When does a Dirac level dive? Critical couplings of a Gaussian charge in two dimensions

In the continuum in two dimensions (ħ = c = 1, unit mass), the radial Dirac equations are G′ + κG/r = (1 + E − V)F and F′ − κF/r = (1 − E + V)G. Here V = −ζf, with f = erf(5.3r)/r. For κ = −1/2, 1/2 and −3/2, bound the ζ at which the lowest level reaches the lower continuum, E = −1. Errors are relative to that ζ.

Bounds are rounded outwards (lower ones down, upper ones up). Errors come from the printed numbers.

At E = −1, eliminating F leaves the form ∫[(G′ + κG/r)²/(ζf) + (2 − ζf)G²] dr, which is positive until the level dives. Completing the square with any y(r) gives ζ ≥ inf L, where L = (2 + y′ − 2κy/r)/((1 + y²)f). Setting the form to zero for a trial G, with averages in G², gives ζ ≤ (1 + √(1 + PK))/P, with P = ⟨f⟩ and K = ⟨(G′/G + κ/r)²/f⟩. From a simple start, and with coefficients from convex optimization, each step adds the term that does best and can be rounded and proved in interval arithmetic, with near ties going to the shorter formula. A few of the others, picked by rank, are compared with it, using unrounded and uncertified optima. The tables give L at a few radii, the lower bound's error, and the time to round and prove it. Errors are measured from the middle of a validated node count's interval.

Take κ = −1/2.
1. With y = 0.7, L = (2 + 0.7/r)/(1.49f) ≥ 0.84, tightest at r ≈ 0.22.
2. Adding r/√(0.25 + r²) removes 95% of the error. That gain would be 98% as large with e^(−2r) and 47% with r/(0.01 + r²). The constant drops out. With y = 1.42r/√(0.25 + r²), y′ + y/r = 5.68(1 + 2r²)/(1 + 4r²)^(3/2) and L ≥ 1.246, tightest at r ≈ 0.24 and 0.53.
3. Adding r/√(1 + r²) removes 35% of the error. That gain would be 82% as large with ln(1 + 2r) and 6.4% with r e^(−20r). With y = 1.1r/√(0.25 + r²) + 0.59r/√(1 + r²), y′ + y/r = 4.4(1 + 2r²)/(1 + 4r²)^(3/2) + 0.59(2 + r²)/(1 + r²)^(3/2) and L ≥ 1.254, tightest at r ≈ 0.16 and 0.70.
4. Adding r/(1 + r²) removes 50% of the error. That gain would be 17% as large with r e^(−r) and 1.3% with ln(1 + 5r). With y = 1.5r/√(0.25 + r²) + 1.3r/√(1 + r²) − 1.432r/(1 + r²), y′ + y/r = 6(1 + 2r²)/(1 + 4r²)^(3/2) + 1.3(2 + r²)/(1 + r²)^(3/2) − 2.864/(1 + r²)² and L ≥ 1.2616, tightest at r ≈ 0.22 and 0.98.
A node count gives 1.26911 < ζ < 1.26912.
step | L(0.03) | L(0.12) | L(0.27) | L(0.6) | L(2) | error | time
1 | 2.87 | 1.00 | 0.87 | 1.28 | 3.15 | 34% | 10 ms
2 | 1.282 | 1.262 | 1.247 | 1.250 | 1.884 | 1.8% | 0.2 s
3 | 1.266 | 1.257 | 1.265 | 1.258 | 1.626 | 1.2% | 50 ms
4 | 1.2918 | 1.2732 | 1.2639 | 1.2657 | 1.2941 | 0.59% | 90 ms
G = √r e^(−2.6r) has P ≈ 3.22691 and K = ⟨2.6²/f⟩ ≈ 2.76402, so ζ ≤ 1.286 (1.3%).

Take κ = 1/2.
1. With y = −0.7, L = (2 + 0.7/r)/(1.49f) ≥ 0.84, tightest at r ≈ 0.22.
2. Adding 1/√r removes 93% of the error. That gain would be 97% as large with r/(0.05 + r). With y = 1.4 − 0.965/√r, y′ − y/r = −1.4/r + 1.4475/r^(3/2) and L ≥ 1.628, tightest at r ≈ 0.15 and 0.65.
3. Adding r/(0.1 + r) removes 65% of the error. That gain would be 85% as large with e^(−5r). With y = 9.3 − 2.42/√r − 7.006r/(0.1 + r), y′ − y/r = −9.3/r + 3.63/r^(3/2) + 7.006r/(0.1 + r)² and L ≥ 1.668, tightest at r ≈ 0.22 and 0.81.
A node count gives 1.68921 < ζ < 1.68922.
step | L(0.03) | L(0.11) | L(0.26) | L(0.58) | L(2) | error | time
1 | 2.87 | 1.05 | 0.86 | 1.25 | 3.15 | 50% | 9 ms
2 | 2.143 | 1.645 | 1.662 | 1.632 | 2.392 | 3.6% | 40 ms
3 | 1.676 | 1.699 | 1.673 | 1.687 | 1.968 | 1.3% | 80 ms
G = r^(3/2) e^(−4.1r) has P ≈ 2.48085 and K = ⟨(2/r − 4.1)²/f⟩ ≈ 3.92503, so ζ ≤ 1.724 (2.1%). G = r^(7/2) e^(−15r^(1/3)) has P ≈ 2.30828 and K = ⟨(4/r − 5/r^(2/3))²/f⟩ ≈ 3.23964, so ζ ≤ 1.6947 (0.32%).

Take κ = −3/2.
1. With y = 0.8, L = (2 + 2.4/r)/(1.64f) ≥ 1.87, tightest at r ≈ 0.28.
2. Adding r/√(0.25 + r²) removes 95% of the error. That gain would be 96% as large with r e^(−r). The constant drops out. With y = 1.46r/√(0.25 + r²), y′ + 3y/r = 11.68(1 + 3r²)/(1 + 4r²)^(3/2) and L ≥ 2.223, tightest at r ≈ 0.22 and 0.65.
A node count gives 2.24123 < ζ < 2.24124.
step | L(0.08) | L(0.19) | L(0.34) | L(0.63) | L(1) | error | time
1 | 3.46 | 2.00 | 1.90 | 2.23 | 2.68 | 17% | 8 ms
2 | 2.266 | 2.226 | 2.237 | 2.224 | 2.284 | 0.81% | 30 ms
G = r^(3/2) e^(−4.9r) has P ≈ 2.85184 and K = ⟨4.9²/f⟩ ≈ 10.0860, so ζ ≤ 2.264 (1.0%). G = r^(7/2) e^(−16r^(1/3)) has P ≈ 2.68368 and K = ⟨(2/r − 16/(3r^(2/3)))²/f⟩ ≈ 9.05543, so ζ ≤ 2.2470 (0.26%).

The local and trial bounds alone prove that κ = −1/2 dives before κ = 1/2, and prove that κ = 1/2 dives before κ = −3/2.